A moment bootstrap for the attractive Hubbard model on the checkerboard lattice at n = 4/3

Spin-½ electrons move on an infinite two-dimensional lattice with sites A and B in each cell. Each cell's bonds, with the far end's cell offset in brackets, are of two types:
  α (sides): A–B, A–B(1,0), B–A(0,1), A–B(1,−1), with t = 1
  β (diagonals): A–A(1,0), B–B(0,1), with t = 0.5
Each site has six bonds.

  H = −Σ_bonds t T_ij + Σ_sites U d_i,

with T_ij = Σ_σ (c†_iσ c_jσ + h.c.), n_i = n_i↑ + n_i↓ and d_i = n_i↑ n_i↓. Here U = −3. There are n = 4/3 electrons per site, or 8/3 per cell, and e is the ground-state energy per site. Which families of operators raise the lower bound on e most?

Bounds on e are rounded outwards (lower ones down, upper ones up). Gaps and percentages come from the rounded bounds.

For any operators O_a, the matrix ⟨O_a† O_b⟩ is positive semidefinite. The expectation values (moments) of a ground state averaged over the symmetries of H obey this. So the least energy of all symmetric moments that do, and that have the given density, is a lower bound, which a sum of squares certifies. Sites are named by position, so B10 is site B of cell (1,0). The equation of motion
  [c↑(A11), H] = −0.5 [c↑(A01) + c↑(A21)] − [c↑(B10) + c↑(B11) + c↑(B20) + c↑(B21)] − 3 n↓(A11) c↑(A11)
suggests which O to try.

Positive density matrices on single bonds, kept throughout, give e ≥ −4.8707. At that optimum the amplitudes g = ⟨c†_i↑ c_j↑⟩ around a site have Σg² = 6 × 0.3296² ≈ 0.652, above Pauli's limit ⟨n↑⟩(1 − ⟨n↑⟩) = 0.667 × 0.333 ≈ 0.222. Operators are taken from windows: those of radius 0 to 2, counted in bonds, around the sites A01 B10 A11 hold 3, 13 and 33 sites. Taking as O every c_i and c†_i in the largest window gives −3.3221. That optimum has Σg² = 4 × 0.1877² + 2 × 0.0463² ≈ 0.145. The site is empty, spin up, spin down or doubly occupied with probabilities 0.304, 0.029, 0.029 and 0.638, for which Cauchy–Schwarz allows 0.029(√0.304 + √0.638)² ≈ 0.053, so no state has these moments. Adding b_iσ = (2n_i,−σ − 1)c_iσ gives −2.9726. With windows of radius 0, 1 and 2 this bound is −3.5592, −3.0037 and −2.9726.

Upper bounds come from trial states. Uncorrelated sites, filled at random so as to minimize just the on-site terms, have energy −2. A BCS state (on-site pair amplitudes up to 0.30) gives e ≤ −2.8143. Separate strips holding 7/9 of the bonds, in matrix-product states of bond dimension 50, give e ≤ −2.7647. A gap is the distance from a lower bound to −2.8143, relative to the energy −2 + 2.8143 = 0.8143 gained over the uncorrelated sites.

Each round now tries every remaining family and keeps the best. One-site operators fill the window of radius 1, and the others that of radius 0, which has 3 bonds. Here a pair i, j is a bond; a triple i, j, k is any three connected sites; ñ_i = n_i − 1; S is the spin. Adjoints and all spin components are included. The 4-site ρ is the density matrix of the sites A01 B10 A11 B11. A ground state also has ⟨[H, O]⟩ = 0, which is tried for number-conserving O of low degree whose equation needs no new moments. Each entry is the rise of the rounded lower bound, in percent of the distance 0.1583 from −2.9726 to the upper bound, and 0 stands for anything under 0.05.
family | new moments at first | round 1 | round 2 | round 3 | round 4 | round 5 | round 6
{n_i, n_i², S_i, c†_i c_j} | 80 | 0 | 0 | 0 | 0 | 0 | 0
{c_i c_i, c_i c_j} | 26 | 0 | 0 | 0 | 0 | 0 | 0
ñ_i c_j | 107 | 6.6 | kept | kept | kept | kept | kept
S_i c_j | 108 | 5.2 | 4.0 | 3.9 | kept | kept | kept
c†_i c_j c_j | 110 | 5.5 | 7.6 | kept | kept | kept | kept
S_i S_j | 2 | 0 | 0 | 0 | 0 | 0 | 0
ñ_i ñ_j | 2 | 0 | 0 | 0 | 0 | 0 | 0
S_i b_j | 108 | 1.3 | 1.3 | 0.5 | 1.0 | 0.9 | 0.5
ñ_i b_j | 107 | 1.1 | 2.8 | 2.0 | 1.6 | kept | kept
c†_i c_j c_k | 193 | 0 | 0.4 | 0.4 | 0.9 | 0.8 | 0.4
4-site ρ | 157 | 0.1 | 0.9 | 0.6 | 0.7 | 1.0 | kept
⟨[H, O]⟩ = 0 | 0 | 0 | 0 | 0 | 0.3 | 0.3 | 0.3
Once ñ_i c_j is in, the gain from ñ_i b_j grows from 1.1% to 2.8%.

In the ladder each row adds to those above it. The last columns are some uncertified means at one optimum. Sums and limits use their unrounded values.
added | moments | largest matrix | seconds for this solve alone | lower bound | gap | d_i | T_ij on α | T_ij on β | S_i·S_j on α | S_i·S_j on β | Σg² | its Cauchy–Schwarz limit
bonds only | 18 | 4 | <0.1 | −4.8707 | 253% | 0.525 | 1.319 | 1.319 | −0.213 | −0.213 | 0.652 | 0.192
c_i | 44 | 33 | <0.1 | −3.3221 | 62% | 0.638 | 0.751 | −0.185 | −0.043 | −0.010 | 0.145 | 0.053
b_i | 102 | 66 | 0.2 | −2.9726 | 19% | 0.566 | 0.640 | −0.010 | −0.041 | −0.009 | 0.102 | 0.153
ñ_i c_j | 209 | 72 | 0.2 | −2.9621 | 18% | 0.562 | 0.646 | −0.027 | −0.048 | −0.001 | 0.104 | 0.158
c†_i c_j c_j | 315 | 78 | 0.3 | −2.9501 | 17% | 0.558 | 0.648 | −0.039 | −0.054 | −0.008 | 0.105 | 0.162
S_i c_j | 421 | 84 | 0.5 | −2.9439 | 16% | 0.557 | 0.648 | −0.043 | −0.037 | −0.004 | 0.105 | 0.163
ñ_i b_j | 528 | 90 | 0.6 | −2.9414 | 16% | 0.556 | 0.647 | −0.041 | −0.037 | −0.004 | 0.105 | 0.164
4-site ρ | 650 | 90 | 1 | −2.9398 | 15% | 0.556 | 0.647 | −0.042 | −0.038 | −0.005 | 0.105 | 0.165
S_i b_j | 744 | 96 | 1 | −2.9390 | 15% | 0.555 | 0.647 | −0.041 | −0.038 | −0.005 | 0.105 | 0.165
all the others at once | 1034 | 102 | 2 | −2.9362 | 15% | 0.556 | 0.645 | −0.044 | −0.038 | −0.006 | 0.104 | 0.164
A spin with six neighbours has Σ_j S_i·S_j ≥ −2. In the row 'c_i', a site holds a spin with probability 0.058, which allows −0.116, yet the sum is −0.193. The later rows respect this to 0.01.

From the bound −2.9390 after round 6, leaving out c_i costs 0.2559; b_i costs 0.1079; c†_i c_j c_j costs 0.0090; ñ_i c_j costs 0.0070; S_i c_j costs 0.0058; ñ_i b_j costs 0.0020; 4-site ρ costs 0.0010; S_i b_j costs 0.0008.

The gap 0.1219 of the best bound splits among the terms of H by the difference of their uncertified means:
term | coefficient per site | mean in the bound | in the best trial state | part of the gap
d_i | −3 | 0.5563 | 0.5316 | 0.074
T_ij on α bonds | −2 | 0.6445 | 0.6045 | 0.080
T_ij on β bonds | −0.5 | −0.0437 | 0.0212 | −0.032

Result: −2.9362 ≤ e ≤ −2.8143, a gap of 15%.